Ground-state conditions on ⟨Z⟩ for the mixed-field Ising antiferromagnet on the doubly decorated diamond lattice, J = (1, 1), g = 1.2, h = 1

Spins 1/2 with Pauli matrices X, Y, Z sit on the infinite diamond lattice with two extra sites in a row on every bond. Its 3D cell has ten sites (A1, A2, B1 to B8), and B3(0,−1,0) is B3 shifted by (0,−1,0) cells. Each cell's twelve bonds form two symmetry classes:
class 1, J₁ = 1: A1–B1, A1–B2, A1–B5, A1–B7, A2–B3(0,−1,0), A2–B4, A2–B6, A2–B8 (making four-arm stars)
class 2, J₂ = 1: B1–B3, B2–B4, B5–B6(1,0,0), B7–B8(0,0,−1) (making dimers)
H = Σ J ZᵢZⱼ − h Σ Xᵢ − g Σ Zᵢ counts each bond once, with g = 1.2 and h = 1. Bound m(A), the mean of ⟨Z⟩ over the A sites, from both sides, for every periodic state that has the least energy per site, e.

Bounds and ranges are rounded outwards (lower ends down, upper ends up). Widths and percentages come from the printed numbers.

Let z₁, z₂ be the means of ⟨ZZ⟩ over each class, x(A), x(B) those of ⟨X⟩ over each letter's sites and m(A), m(B) those of ⟨Z⟩ over each letter's sites. Then e = 0.8 z₁ + 0.4 z₂ − 0.2 x(A) − 0.8 x(B) − 0.24 m(A) − 0.96 m(B). A ground state is stationary, ⟨[H, O]⟩ = 0 for any local O. It is also stable, ⟨P†[H, P]⟩ ≥ 0, as no local operator P can lower its energy (Bratteli–Kishimoto–Robinson). Both conditions are linear in the state, so they survive averaging over symmetries.

Call A1 site 0 and its neighbours B1, B2, B5, B7 sites 1 to 4. Then
  [H, Z₀]/2i = Y₀
  [H, Y₀]/2i = 1.2 X₀ − Z₀ − X₀Z₁ − X₀Z₂ − X₀Z₃ − X₀Z₄
For P = aZ₀ + ibY₀, stability reads a²(x(A)) + 2ab(1) + b²(1.2 m(A) + x(A) − 4z₁) ≥ 0 for all real a and b. In particular a = ±b gives 2x(A) + 1.2 m(A) − 4z₁ + 2 ≥ 0 and 2x(A) + 1.2 m(A) − 4z₁ − 2 ≥ 0.
Stationarity of Y₀Z₁, with equivalent strings merged, is
  −x(A) + 1.2 ⟨X₀Z₁⟩ + ⟨Y₀Y₁⟩ − z₁ − 3⟨X₀Z₁Z₂⟩ = 0.

Any state bounds e from above. These repeat a unit along the given cell vectors, perhaps with commuting or disjoint gates on top, so that interval arithmetic can evaluate them on the infinite lattice.
optimized unit | repeated by | e ≤
ten unentangled spins | (1,0,0) (0,1,0) (0,0,1) | −1.4939
ten spins with 12 commuting gates exp(−iθSᶻSᶻ), one a bond, in local axes | (1,0,0) (0,1,0) (0,0,1) | −1.5048
one 11-site and one 9-site cluster | (1,0,0) (0,1,2) (0,1,0) | −1.5102
one 10-site cluster joined by two 4-site gates | (1,0,0) (0,1,0) (0,0,1) | −1.5120

The matrix ⟨P†Q⟩ over any list of operators is positive semidefinite in every state. A ground state averaged over symmetries keeps its energy, so entries can be equated under translations and 48 point operations, and many vanish or coincide by spin symmetries and time reversal. Optimizing over the remaining entries, or moments, is a semidefinite program, whose dual certificate is verified in interval arithmetic. Lists are centred on A1 and B1, with 1 included, and reach is the sum of an operator's sites' distances from the centre, in bonds. This positivity uses X, Y, Z to reach 3 (39+39); H's own bond strings to reach 5 (12+12); other Pauli strings on bonds to reach 5 (96+96); products of spins two steps apart to reach 2 (90+45). Stability uses X, Y, Z to reach 4 (75+57); bond strings to reach 1 (36+18). The equations come from those short products O of two listed operators whose commutator needs no new moment. Each row minimizes and maximizes m(A), and also e where no trial energy is assumed.
row | constraints | moments | equations | m(A) | width, of the possible 2 | e | seconds for m(A)
1 | positivity, and e at most the unentangled state's | 1133 | 0 | −0.646 to 0.148 | 40% | ≥ −1.5193 | 5
2 | positivity, and e at most the best trial state's | 1133 | 0 | −0.393 to 0.039 | 22% | ≥ −1.5193 | 6
3 | positivity and stationarity, with no trial state | 1133 | 132 | −0.981 to 0.947 | 96% | −1.5186 to 2.5433 | 4
4 | row 3, and stability for P on one site | 1133 | 132 | −0.722 to 0.406 | 56% | −1.5186 to −1.2968 | 5
5 | row 3, and stability for sums of one-site operators | 1304 | 172 | −0.623 to 0.248 | 44% | −1.5186 to −1.3642 | 7
6 | row 5, with bond strings in those sums | 1442 | 253 | −0.474 to −0.040 | 22% | −1.5182 to −1.4743 | 10
7 | row 6 without stationarity | 1442 | 0 | −0.552 to 0.018 | 29% | −1.5192 to −1.4634 | 10
8 | row 6, and e at most the best trial state's | 1442 | 253 | −0.291 to −0.046 | 12% | ≥ −1.5182 | 9
9 | row 8 with longer lists | 2633 | 596 | −0.267 to −0.080* | 9.4% | ≥ −1.5165 | 60

A * marks a valid bound from a solve that stopped short. Row 9 takes three-spin products to reach 2 (162+27) for positivity and X, Y, Z to reach 5 (111+93); bond strings to reach 3 (72+54) for stability. The trial energy alone (row 2) leaves a window of 0.432, stability and stationarity alone (row 6) leave 0.434, and together (row 8) they leave 0.245. With no wavefunction at all, the conditions prove e ≤ −1.4743, which is weaker than even the unentangled state.

The rows' certificates aren't printed. Row 9 gives the best lower bound on e, and a trial state the best upper one. So −1.5165 ≤ e ≤ −1.5120, which is 0.0181 to 0.0226 below the unentangled state's −1.4939. Diagonalizing 10 sites with periods (1,0,0) (0,1,0) (0,0,1) gives an uncertified −1.5198, which the lower bound rules out for the infinite lattice.
The result is −0.267 ≤ m(A) ≤ −0.080, from row 9. The unentangled state has 0.015, which is ruled out, and the best trial state has −0.116. Row 8 also bounds other symmetry-averaged means:
mean | proved range
z₁ | −0.671 to −0.595
z₂ | −0.445 to −0.086
x(A) | 0.408 to 0.559
ZZ on A1–B3 (2 steps apart) | 0.136 to 0.577
ZZ on A1–A2 (3 steps apart) | −0.748 to −0.206
ZZ on A1–B6 (4 steps apart) | 0.097 to 0.574

At other fields, row 6 needs no trial state to give:
h | m(A) | e | width of e's range, relative to its lower end
0.5 | −0.924 to 0.223 | −1.2821 to −1.1370 | 11%
0.75 | −0.691 to 0.065 | −1.3808 to −1.3008 | 5.8%
1.25 | −0.319 to −0.126 | −1.6890 to −1.6683 | 1.2%
1.5 | −0.213 to −0.158 | −1.8833 to −1.8748 | 0.45%
2 | −0.080 to −0.075 | −2.3103 to −2.3090 | 0.056%
The row for h = 0.25 is left out, as the solver stopped short there.